Temple and Schur bounds for Ni₂Cr as a triangle

Sites 1, 2 are Ni²⁺ (s = 1); site 3 is Cr³⁺ (s = 3/2). H = Σ J Sᵢ·Sⱼ over 3 bonds (model values, cm⁻¹):
J = 16 on 1–2
J = 10 on 1–3
J = 7 on 2–3
Bound E(S), the lowest energy of total spin S, and find the ground state's spin.

Bounds are rounded outwards (lower ones down, upper ones up), and the terms of Schur's sum are rounded up. Errors and differences come from the printed numbers.

With S(…) summing spins, H is H₀ = 16 S₁·S₂ + 7 S(1,2)·S₃ plus V = 3 S₁·S₃. If S(1,2) has spin a, H₀ has Kambe's levels ε = 4.5 a(a+1) + 3.5 S(S+1) − 45.125. Also 3 S₁·S₃ ≥ −3×1×(3/2 + 1) = −7.5.

By Weyl, a sector's nth level is at least its nth ε − 7.5; ρ is this bound for n = 2. Its first Kambe state has ⟨H⟩ = η ≥ E, where each bond of V adds J × projection factors × the dot product of the groups it joins. V's squared elements w to other states follow from 6j symbols, and only nonzero ones are listed. Temple gives E ≥ η − Σw/(ρ − η) if η < ρ. The Schur complement gives E ≥ L if L < ρ and Σ w/(ε − 7.5 − L) ≤ η − L.

S = 3/2, 3 multiplets: a = 0 at ε = −32, 1 at −23, 2 at −5.
  η = −32 + 0 = −32, and ρ = −30.5.
  To a = 1 at −23: w = 3²×5/2 = 22.5
  Temple: E ≥ −32 − 22.5/1.5 ≥ −47.00, worse than Weyl's −39.5.
  Schur: L = −36.06 works, as 22.5/5.56 ≤ 4.047 ≤ 4.06.

S = 1/2, 2 multiplets: a = 1 at ε = −33.5, 2 at −15.5.
  η = −33.5 + 3×(1/2)×(−5/2) = −37.25, and ρ = −23.
  To a = 2 at −15.5: w = 3²×5/16 = 2.8125
  Temple: E ≥ −37.25 − 2.8125/14.25 ≥ −37.45.
  Schur: L = −37.45 works, as 2.8125/14.45 ≤ 0.195 ≤ 0.2.

Diagonalization certifies −34.3672 ≤ E(3/2) ≤ −34.3671. Errors from that upper end, relative to η − E ≈ −32 + 34.3671 = 2.3671, with Schur and Ritz keeping the lowest Kambe states exactly:
  Weyl: ≥ −39.5 (217%)
  Temple: ≥ −47.00 (534%)
  1 state: ≥ −36.06 (72%), ≤ −32 (100%)
  2 states: ≥ −34.3771 (0.42%), ≤ −34.296 (3.0%)
Second-order perturbation theory, −32 − 22.5/9 ≈ −34.50, is too low by 5.6% of η − E.

For other spins Weyl gives E(5/2) ≥ −13 from a = 1, E(7/2) ≥ 29.5 from a = 2. So S = 1/2 is lowest, by between −34.3672 + 37.25 = 2.8828 and −34.3671 + 37.45 = 3.0829 cm⁻¹.